Grand potential of free fermions on a three-dimensional net with coordination 4 and 5 at T = 1

The infinite net has sites A, B and C in each cell (r₁,r₂,r₃). The bonds are A–B, A–B(0,1,0), A–B(0,0,−1), A–C, A–C(0,0,−1), B–C(−1,0,0), B–C(−1,−1,0) and their translates, where a bare letter means cell 0. Spinless fermions hop with the one-particle matrix h, whose elements are −1 on every bond, with site energies −1 on A, B and 1 on C measured from the chemical potential. With Boltzmann's constant 1, bound W = −1/6 − T ln 2 − Ω, where Ω is the grand potential per site.

Bounds are rounded outwards (lower ones down, upper ones up), and the gaps between them come from the printed numbers.

Over h's eigenvalues ε, Ω = ⟨ε⟩/2 − T⟨ln 2cosh(ε/2T)⟩. So W is the mean of g(x) = ln cosh((1/2)√x) over the spectrum of x = h². As a sum of T ln(1 + x/ν²) over Matsubara frequencies ν, g has derivatives of alternating sign. The largest absolute row sum of h is 6, so x ≤ 36.

Summing the squares in a row of hᵏ gives the diagonal of h²ᵏ.
At A and B, h²: 6×1² = 6; h⁴: 6² + 6×2² + 12×1² = 72; h⁶: 14² + 2×13² + 12² + 2×10² + 3×4² + 10×3² + 13×2² + 22×1² = 1090.
At C, h²: 5×1² = 5; h⁴: 5² + 2×2² + 12×1² = 45; h⁶: 4×10² + 5² + 6×3² + 14×2² + 26×1² = 561; h⁸: 45² + 2×30² + 2×20² + 8×18² + 2×16² + 6×8² + 2×7² + 6×5² + 10×4² + 10×3² + 24×2² + 18×1² = 8725.

For k = 0, 1, …, the moments mₖ = ⟨xᵏ⟩ begin 1, 17/3, 63, 2741/3, 15615, 296979, 6073511, 392355085/3. The means of (36 − x)xᵏ begin 91/3, 141, 4063/3, 17277, 265161, 4617733.

A Gauss, Radau or Lobatto rule replaces the spectrum by a few weighted nodes with the same moments up to order K, fixing none, one or both ends of x's range as nodes. The others are the roots of a polynomial that is orthogonal under the weight which vanishes at those ends. The rule integrates a Hermite interpolant of g, whose remainder has one sign, so rules with a node at 0 give lower bounds and the others upper bounds.
K = 1: Lobatto gives (91/108) g(0) + (17/108) g(36), so W ≥ 0.363.
   Gauss gives g(17/3), so W ≤ 0.586.
K = 2: Radau gives (278/567) g(0) + (289/567) g(189/17), so W ≥ 0.514.
   Radau gives 0.96752 g(423/91) + (278/8559) g(36) ≈ 0.4784 + 0.0750, so W ≤ 0.554.
K = 3: Lobatto gives 0.4348 g(0) + 0.55615 g(4063/423) + 0.009020 g(36) ≈ 0 + 0.50085 + 0.02083, so W ≥ 0.5216.
   Gauss, from the roots of 139x² − 2505x + 5438, gives 0.75778 g(2.5245) + 0.24222 g(15.497) ≈ 0.21753 + 0.31355, so W ≤ 0.5311.
K = 4: Radau, from the roots of 2719x² − 69579x + 335156, gives 0.334686 g(0) + 0.55641 g(6.4352) + 0.108907 g(19.155) ≈ 0 + 0.3624 + 0.1642, so W ≥ 0.5266.
   Radau, from the roots of 47701x² − 749493x + 1354136, gives 0.6956 g(2.083) + 0.30127 g(13.629) + 0.003099 g(36) ≈ 0.1673 + 0.3547 + 0.0072, so W ≤ 0.5292.
K = 5: Lobatto, from the roots of 193448x² − 4496427x + 19485531, gives 0.3123 g(0) + 0.54389 g(5.7619) + 0.14283 g(17.482) + 0.0009976 g(36) ≈ 0 + 0.32299 + 0.20176 + 0.00230, so W ≥ 0.52705.
   Gauss, from the roots of 168258x³ − 5349769x² + 39555837x − 40846022, gives 0.540766 g(1.22900) + 0.397545 g(9.27919) + 0.061689 g(21.287) ≈ 0.079140 + 0.348403 + 0.100159, so W ≤ 0.52771.

Gaps are relative to the last row's midpoint, W ≈ 0.527, and K = 9 is skipped.
K | W ≥ | W ≤ | gap/W
6 | 0.52736 | 0.52756 | 0.038%
7 | 0.527400 | 0.527453 | 0.010%
8 | 0.527428 | 0.527444 | 0.0030%
10 | 0.5274335 | 0.5274349 | 0.00027%
11 | 0.52743382 | 0.52743422 | 7.6×10⁻⁵%
These rules and 14 exact moments took 0.3 s. The high-temperature series begins 17/24 − 21/64 + 2741/8640 − 5899/14336 ≈ 0.2860. At K = 8, knowing only x ≤ 72 gives W ≤ 0.527448, and having no ceiling W ≤ 0.527453, which multiply the gap by 1.3 and 1.6.

Now reverse the hopping's sign on the bond A–B and its translates.
At A and B, h²: 6×1² = 6; h⁴: 6² + 3×2² + 12×1² = 60; h⁶: 12² + 2×11² + 10² + 2×8² + 4×3² + 2×2² + 28×1² = 686.
At C, h²: 5×1² = 5; h⁴: 5² + 12×1² = 37; h⁶: 4×8² + 5² + 32×1² = 313.
The moments become 1, 17/3, 157/3, 1685/3, 6655, 84499, …, first differing at m₂. With the same K for both models, it takes K = 3 to prove that this lowers Ω, by W ≥ 0.5387 against the old bound, W ≤ 0.5311.